Bounds from concavity in the Hubbard model on the zigzag ladder at n = 1

Spin-½ electrons move on an infinite one-dimensional lattice. The bonds are of two types:
  α (first neighbours): j–(j+1), with t = 1
  β (second neighbours): j–(j+2), with t = 0.5
Each site has four bonds.

  H = −Σ_bonds t T_ij + Σ_sites U d_i,

with T_ij = Σ_σ (c†_iσ c_jσ + h.c.), n_i = n_i↑ + n_i↓ and d_i = n_i↑ n_i↓. Here U = 8. There is n = 1 electron per site, and e is the ground-state energy per site. What do energy bounds at other values of U prove about w = ⟨∂H/∂U⟩ per site, in any ground state at U = 8?

Bounds on e and w are rounded outwards (lower ones down, upper ones up). Gaps come from the printed numbers.

Here w = ⟨d_i⟩, averaged over equivalent terms. The ground state at U = 8 is a trial state at any other U, so e(U) ≤ e(8) + (U − 8)w. A lower bound at a larger U therefore limits w from below, and one at a smaller U from above.

Lower bounds come from Anderson's argument. In a symmetry-averaged state equivalent terms have equal means, so one cell of H − μ Σ n_i has the same mean as any cluster operator h with the same total coefficient for each type of term. That mean is at least the lowest level of h over all particle numbers. The coefficients are optimized on the sites 0 1 2 3, and then on 0 1 2 3 4 5 6 7, there with T_ij and S_i·S_j allowed on further pairs (S_i the spin at i), in 18 s a point. Upper bounds are from matrix-product states of bond dimension up to 56. The gap between the two is given relative to the energy that the upper bound gains over uncorrelated sites, filled at random so as to minimize just the on-site terms. These have energy 0.

At U = 8, with sites numbered from 1 as listed, the coefficients on four sites, at μ = 5, round to
  h = −0.5(T_12 + T_34)/2 − 0.5 T_23 − 0.5(T_13 + T_24)/2 + 0.41(d_1 + d_4)/2 + 7.59(d_2 + d_3)/2 − 0.32(n_1 + n_4)/2 − 4.68(n_2 + n_3)/2.
With 0, 1, 2, … electrons the lowest levels are about 0.00, −2.93, −5.11, −5.27, −5.377, −5.349, −5.22, −3.96, −2.00. The proved minimum gives e ≥ −5.3771 + 5 = −0.3771. A separate certificate, not shown, has less rounded coefficients, and its own minimum over all particle numbers gives −0.3770.

At U = 16, the coefficients on four sites, at μ = 8.59, round to
  h = −0.5(T_12 + T_34)/2 − 0.5 T_23 − 0.5(T_13 + T_24)/2 + 0.26(d_1 + d_4)/2 + 15.74(d_2 + d_3)/2 − 0.05(n_1 + n_4)/2 − 8.54(n_2 + n_3)/2.
The levels are about 0.00, −4.82, −8.746, −8.770, −8.779, −8.68, −8.55, −5.28, −1.18. The proved minimum gives e ≥ −8.7787 + 8.59 = −0.1887.

The table's other lower bounds, including all those on 8 sites, come from separate certificates that are not shown. Unless stated otherwise, what follows uses the better lower bound in each row.
U | lower bound, 4 sites | lower bound, 8 sites | upper bound | gap
0 | −1.4143 | −1.3066 | – | –
2 | −0.9860 | −0.8797 | – | –
4 | −0.6839 | −0.5984 | −0.5797 | 3.2%
6 | −0.4935 | −0.4368 | – | –
8 | −0.3770 | −0.3406 | −0.3339 | 2.0%
12 | −0.2522 | −0.2344 | – | –
16 | −0.1887 | −0.1780 | −0.1751 | 1.7%
24 | −0.1255 | −0.1198 | – | –
32 | −0.0940 | −0.0901 | – | –

The chords from U = 8 are:
  to 0: w ≤ (−0.3339 + 1.3066)/8 ≤ 0.122
  to 2: w ≤ (−0.3339 + 0.8797)/6 ≤ 0.091
  to 4: w ≤ (−0.3339 + 0.5984)/4 ≤ 0.067
  to 6: w ≤ (−0.3339 + 0.4368)/2 ≤ 0.052
  to 12: w ≥ (−0.2344 + 0.3339)/4 ≥ 0.024
  to 16: w ≥ (−0.1780 + 0.3339)/8 ≥ 0.019
  to 24: w ≥ (−0.1198 + 0.3339)/16 ≥ 0.013
  to 32: w ≥ (−0.0901 + 0.3339)/24 ≥ 0.010
So 0.024 ≤ w ≤ 0.052, from U = 12 and 6. The trial state has 0.037 (uncertified). With four sites the range is 0.020 to 0.080.

At U = 4 the best chords go to 6 and 2: w ≥ (−0.4368 + 0.5797)/2 ≥ 0.071 and w ≤ (−0.5797 + 0.8797)/2 ≤ 0.150, against 0.100 in the trial state.
At U = 16 the best chords go to 24 and 12: w ≥ (−0.1198 + 0.1751)/8 ≥ 0.006 and w ≤ (−0.1751 + 0.2344)/4 ≤ 0.015, against 0.011 in the trial state.
Thus w falls by at least 0.056 from U = 4 to 16. Concavity also fills in the table: e(10) is at least the average of −0.3406 and −0.2344, so at least −0.2875, and at most −0.3339 + 2 × (0.052) ≤ −0.2299.